Bounds from closed walks for the mass-imbalanced Hubbard model on a two-dimensional net with 8-rings and two sites per cell at n = 1

Spin-½ electrons move on an infinite two-dimensional lattice with sites A and B in each cell. Each cell's bonds, with the far end's cell offset in brackets, are of two types:
  α: A–B
  β: A–A(0,1), B–B(1,1)
Each site has three bonds.

  H = Σ_bonds [−t↑ T↑_ij − t↓ T↓_ij] + Σ_sites U d_i,

with T↑_ij = c†_i↑ c_j↑ + h.c., T↓_ij = c†_i↓ c_j↓ + h.c., n_i = n_i↑ + n_i↓ and d_i = n_i↑ n_i↓. Here t↑ = 1, t↓ = 0.5 and U = 12. There is n = 1 electron per site, with any magnetization, and e is the ground-state energy per site. What do closed walks prove about e and ⟨d⟩?

Bounds are rounded outwards (lower ones down, upper ones up). Gaps come from the printed bounds, as does the percentage after “at least”, which is rounded down.

The Langer–Mattis bound. The lattice is bipartite, so averaging over particle–hole conjugation makes every ⟨n_iσ⟩ = ½. Then b_iσ = (2n_i,−σ − 1)c_iσ has {b, b†} = 1 and ⟨{c, b†}⟩ = 0, so c and b obey Pauli's principle as two orbitals would. Since d = (c†b + b†c)/4 + n_σ/2, H is quadratic in them apart from U/4 per site, and a level ε of the spin-up hopping matrix gives the block [[ε, 2], [2, 0]] for spin up and 0.5 times that for spin down, with U shared in the ratio of the hoppings. Filling the negative levels gives
  e ≥ 3 − avg √(0.5625ε² + 9),
where avg is the mean over that matrix's spectrum. The Fermi sea of the mean hopping in a staggered magnetic field ±Δ has ⟨d_i⟩ = ¼ − m_i², m_i being its staggered shift of ⟨n_i↑⟩. With |U|m² ≥ 2Δm − Δ²/|U|,
  e ≤ 3 + Δ²/12 − avg √(0.5625ε² + Δ²).

At wave vector k the levels solve ε² + (2 cos k₂ + 2 cos(k₁ + k₂))ε − 1 + 2 cos k₁ + 2 cos(k₁ + 2k₂) = 0. Let w count the walks of j steps to each site. Then Σw², averaged over the start, is M_2j = avg ε^2j.
  From A (and likewise B), by j:
    1: 1 on A(0,−1), B, A(0,1). Σw² = 3.
    2: 3 on A; 1 on B(−1,−1), A(0,−2), B(0,−1), B(0,1), A(0,2), B(1,1). Σw² = 15.
    3: 5 on A(0,−1), B, A(0,1); 1 on B(−2,−2), B(−1,−2), A(−1,−1), B(−1,0), A(0,−3), B(0,−2), B(0,2), A(0,3), B(1,0), A(1,1), B(1,2), B(2,2). Σw² = 87.
    4: 15 on A; 7 on 6 sites; 2 on 4 sites; 1 on 16 sites. Σw² = 551.
    5: 29 on 3 sites; 11 on A(−1,−1), A(1,1); 10 on 4 sites; 9 on 6 sites; 3 on 4 sites; 2 on 4 sites; 1 on 20 sites. Σw² = 3723.
    6: 87 on A; 49 on 4 sites; 47 on A(0,−2), A(0,2); 24 on 4 sites; 13 on 10 sites; 11 on 6 sites; 4 on 4 sites; 3 on 4 sites; 2 on 4 sites; 1 on 24 sites. Σw² = 26451.
So M_2 = 3, M_4 = 15, M_6 = 87, M_8 = 551, M_10 = 3723 and M_12 = 26451.

In x = ε², the square root has negative even derivatives and positive odd ones. So Gauss's quadrature overestimates its mean, and Radau's, with an extra node at x = 0, underestimates it.
  One Gauss node, at M_2: e ≥ 3 − √(0.5625 × 3 + 9) ≥ −0.2692.
  One Radau node, at M_4/M_2 = 5 with weight M_2²/M_4 = 0.6, and Δ = 5.9: 3 + 3481/1200 − (0.4) × 5.9 − (0.6)√(0.5625 × 5 + 34.81) gives e ≤ −0.1393.
More nodes are zeros of the orthogonal polynomials P_(j+1) = εP_j − a_j P_(j−1), with a_j = 3, 2, 2, 8/3, 59/24, 965/472. Each sum is of weight × square root, and its bound is certified from unrounded values.
  Gauss, to M_6: x² − 7x + 6 = 0 at 1.00000 and 6.00000; 0.60000 × 3.09233 + 0.40000 × 3.51781 ≈ 3.26252, so e ≥ −0.2626.
  Radau, to M_8, Δ = 5.9: 3x² − 29x + 58 = 0 at 2.82640 and 6.84027; 0.27586 × 5.90000 + 0.48664 × 6.03323 + 0.23750 × 6.21753 ≈ 6.04025, so e ≤ −0.1394.
  Gauss, to M_10: 24x³ − 291x² + 877x − 354 = 0 at 0.47583, 4.11370 and 7.53547; 0.43030 × 3.04428 + 0.43769 × 3.36362 + 0.13201 × 3.63850 ≈ 3.26249, so e ≥ −0.2625.
  Radau, to M_12, Δ = 5.9: 177x³ − 2508x² + 9966x − 9607 = 0 at 1.42143, 4.81080 and 7.93726; 0.20089 × 5.90000 + 0.32916 × 5.96737 + 0.38317 × 6.12504 + 0.08678 × 6.26695 ≈ 6.04025, so e ≤ −0.1394.
Walks of 16, 24 or 32 steps give −0.2625 ≤ e ≤ −0.1394, in <0.1 s. By Radau's rule the lower formula is at most −0.2624.

Anderson's bound instead spreads one cell of H − μN over equivalent terms of an operator h on the sites B00 A10 A11 B11 A12 B22, numbered from 1, and takes its lowest level over all particle numbers. Sites are named by position, so B10 is site B of cell (1,0). The best weights, at μ = 6.29, round to
  h = −0.5 T↓_34 − (T↓_14 + T↓_23 + T↓_35 + T↓_46)/4 − T↑_34 − 2(T↑_14 + T↑_23 + T↑_35 + T↑_46)/4 + 1.38(d_1 + d_2 + d_5 + d_6)/4 + 22.62(d_3 + d_4)/2 − 1.08(n_1 + n_2 + n_5 + n_6)/4 − 11.5(n_3 + n_4)/2.
With 0, 1, 2, … electrons the lowest levels are about 0.00, −6.83, −11.81, −12.18, −12.51, −12.75, −12.995, −12.94, −12.90, −12.77, −12.59, −7.80, −1.16. The proved minimum gives e ≥ [−12.9952 + 6.29 × 2]/2 = −0.2076.
Below, U varies, and the best bounds' gap is relative to |upper bound|.
U | Langer–Mattis | cluster | upper bound | gap
3 | −0.6726 | −0.7227 | −0.5000 | 35%
6 | −0.4541 | −0.4219 | −0.2725 | 55%
12 | −0.2625 | −0.2076 | −0.1394 | 49%
24 | −0.1380 | −0.1005 | −0.0701 | 43%
48 | −0.0700 | −0.0492 | −0.0351 | 40%
The cluster is better at U = 6, 12, 24 and 48. At large U the two formulas tend to −3.375/|U| and −1.6875/|U|.

At U = 12, a matrix-product state of bond dimension 120 on independent strips improves the upper bound to −0.1584, so at least 15% of the gap between the two 32-step bounds lies on the upper side. Thus −0.2076 ≤ e ≤ −0.1584. The lower bound comes from the cluster, as worked above. Since e is concave in U with slope ⟨d⟩, the chord to U = 24 gives ⟨d⟩ ≥ (−0.1005 + 0.1584)/12 ≥ 0.004, and that to U = 6 gives ⟨d⟩ ≤ (−0.1584 + 0.4219)/6 ≤ 0.044. Uncertified, the lower formula's slope is 0.019, and the best trial state has 0.013.